A moment hierarchy for Cr₁₁ as a wheel of 10 with spokes to alternate sites

All 11 sites are Cr³⁺ (s = 3/2). H = Σ J Sᵢ·Sⱼ over 15 bonds (model values, cm⁻¹):
J = 10 on 1–2, 1–10, 2–3, 3–4, 4–5, 5–6, 6–7, 7–8, 8–9, 9–10
J = 6 on 1–11, 3–11, 5–11, 7–11, 9–11
It has 4,194,304 states and 10 site symmetries. Enclose its ground-state energy E₀.

Bounds, including those in the coupled state's steps, are rounded outwards (lower ones down, upper ones up). Gaps and percentages come from the printed bounds.

Luttinger–Tisza. As a matrix, J + diag(μ) ⪰ 0 for μ = 26 on {1,3,5,7,9}, 20 on {2,4,6,8,10} and 30 on {11}. Then H + ½Σ μSᵢ² is a sum of squares, and E₀ ≥ −½Σ μ s(s+1) = −½(5×26×3.75 + 5×20×3.75 + 30×3.75) ≥ −487.50. With s² instead, unentangled states have ⟨H⟩ ≥ −292.50.

Or split H into solvable pieces and their symmetry images, and add up the minima. S(A) sums the spins on the sites A:
  6 S₁·S(2,10,11) ≥ −6×(3/2)×(9/2 + 1) = −49.5; likewise S₃·S(2,4,11), S₅·S(4,6,11), S₇·S(6,8,11) and S₉·S(8,10,11)
  4 S₁·S(2,10) ≥ −4×(3/2)×(3 + 1) = −24; likewise S₃·S(2,4), S₅·S(4,6), S₇·S(6,8) and S₉·S(8,10)
Pairs in several pieces get their full J: 6 + 4 = 10 on 1–2 (and pairs equivalent by symmetry). So E₀ ≥ −5×49.5 − 5×24 = −367.5. Luttinger–Tisza's optimum would make 6 S₁·S(2,10,11) ≈ −68, below its minimum.

From above, couple spins of sizes a and b to c (a ⊗ b → c), step by step. In a coupled state Sᵢ acts as gᵢS(A) (projection theorem), with g = 1 at first. Joining A to B adds the energy K times the product S(A)·S(B), where K = Σ J gᵢgⱼ over the bonds between them:
  Align S(1,3) to 3: g = 1/2.
  Align S(8,10,11) to 9/2: g = 1/3.
  S(8,10,11) with S₉, 9/2 ⊗ 3/2 → 3: product (12 − 24.75 − 3.75)/2 = −8.25, K = 2×10×(1/3) + 6×(1/3) = 26/3, energy −71.5; g scales by (24.75 − 8.25)/12 = 11/8 and −3/8.
  S₆ with S(8,9,10,11), 3/2 ⊗ 3 → 9/2: product (24.75 − 3.75 − 12)/2 = 4.5, K = 0, energy 0; g scales by (3.75 + 4.5)/24.75 = 1/3 and 2/3.
  S(6,8,9,10,11) with S₇, 9/2 ⊗ 3/2 → 3: product (12 − 24.75 − 3.75)/2 = −8.25, K = 10×(1/3) + 10×(11/36) + 6×(11/36) = 74/9, energy −407/6; g scales by (24.75 − 8.25)/12 = 11/8 and −3/8.
  S₄ with S(6…11), 3/2 ⊗ 3 → 9/2: product (24.75 − 3.75 − 12)/2 = 4.5, K = 0, energy 0; g scales by (3.75 + 4.5)/24.75 = 1/3 and 2/3.
  S(4,6…11) with S₅, 9/2 ⊗ 3/2 → 3: product (12 − 24.75 − 3.75)/2 = −8.25, K = 10×(1/3) + 10×(11/36) + 6×(121/432) = 581/72, energy −6391/96; g scales by (24.75 − 8.25)/12 = 11/8 and −3/8.
  S₂ with S(4…11), 3/2 ⊗ 3 → 9/2: product (24.75 − 3.75 − 12)/2 = 4.5, K = 0, energy 0; g scales by (3.75 + 4.5)/24.75 = 1/3 and 2/3.
  S(1,3) with S(2,4…11), 3 ⊗ 9/2 → 3/2: product (3.75 − 12 − 24.75)/2 = −16.5, K = 2×10×(1/3)×(1/2) + 10×(1331/5184)×(1/2) + 2×6×(1331/5184)×(1/2) + 10×(11/36)×(1/2) > 7.68537, energy < −126.808.
So E₀ ≤ −71.5 − 407/6 − 6391/96 − 126.808 < −332.71, with S = 3/2.

Matrix-product states of spin 3/2 keeping 10, 30, 100 and 300 multiplets (3 s) certify E₀ ≤ −348.35, −349.40, −349.43 and −349.43. From below, minimize ⟨H⟩ over moments that obey ⟨O†O⟩ ≥ 0 for O in a growing span of operators, and two commutator conditions that any ground state meets. Quadratics are Sᵢ·Sⱼ, Sᵢ×Sⱼ and the symmetric traceless tensors SᵢᵃSⱼᵇ (also with i = j). Gaps are relative to the best trial energy, −349.43:
  the identity and the 11 spins, which is Luttinger–Tisza with the best μ (9 moments, <0.1 s): E₀ ≥ −487.50, gap 40%
  + quadratics on the 15 bonds (63 moments, <0.1 s): E₀ ≥ −356.71, gap 2.1%
  + quadratics on 35 pairs within distance 2 (157 moments, 0.1 s): E₀ ≥ −351.55, gap 0.61%
  + quadratics on all 55 pairs (189 moments, 0.2 s): E₀ ≥ −350.84, gap 0.40%
  + ⟨[H, Sᵢ·Sⱼ×Sₖ]⟩ = 0 (189 moments, 0.2 s): E₀ ≥ −350.76, gap 0.38%
  + ⟨[O†, [H, O]]⟩ ≥ 0 (189 moments, 0.6 s): E₀ ≥ −350.53, gap 0.31%
  + Sᵢ(Sⱼ·Sₖ) and Sᵢ·Sⱼ×Sₖ on connected sites (706 moments, 2 s): E₀ ≥ −349.57, gap 0.040%
So −31.780 ≤ E₀/11 ≤ −31.766. Entanglement gains at least −292.5 + 349.43 = 56.93 cm⁻¹, and the enclosure's width, 0.14, is 0.25% of that.

The quadratics gain 136.66 in reaching −350.84. That bound falls to −360.61 (7% of the gain lost) without Sᵢ·Sⱼ, falls to −420.36 (51% of the gain lost) without Sᵢ×Sⱼ and barely changes without the tensors.

Uncertified mean ⟨Sᵢ·Sⱼ⟩ in the last relaxation (trial state in brackets), for 50 of the 55 pairs:
  distance 1: −2.78 (−2.78) on 10 pairs like 1–2, −2.38 (−2.38) on 5 pairs like 1–11
  distance 2: 2.05 (2.05) on 5 pairs like 1–3, 1.82 (1.82) on 5 pairs like 1–5, 2.05 (2.05) on 5 pairs like 2–4, 2.11 (2.12) on 5 pairs like 2–11
  distance 3: −1.91 (−1.92) on 10 pairs like 1–4
  distance 4: 1.81 (1.82) on 5 pairs like 2–6
The pieces' gap of 5.2% arises as the trial state's unrounded correlations give 6 S₁·S(2,10,11) ≈ −47.7 against −49.5 and 4 S₁·S(2,10) ≈ −22.2 against −24.

With ⟨H⟩ at most the trial energy, quadratics and commutators certify that in any ground state ⟨Sᵢ·Sⱼ⟩, averaged over the 5 pairs like 1–11, is in [−2.42, −2.31], below the unentangled limit −2.25. Likewise 3.4 ≤ S(S+1) ≤ 4.4, so the total spin is 3/2. As no loop is frustrated, Lieb–Mattis agrees.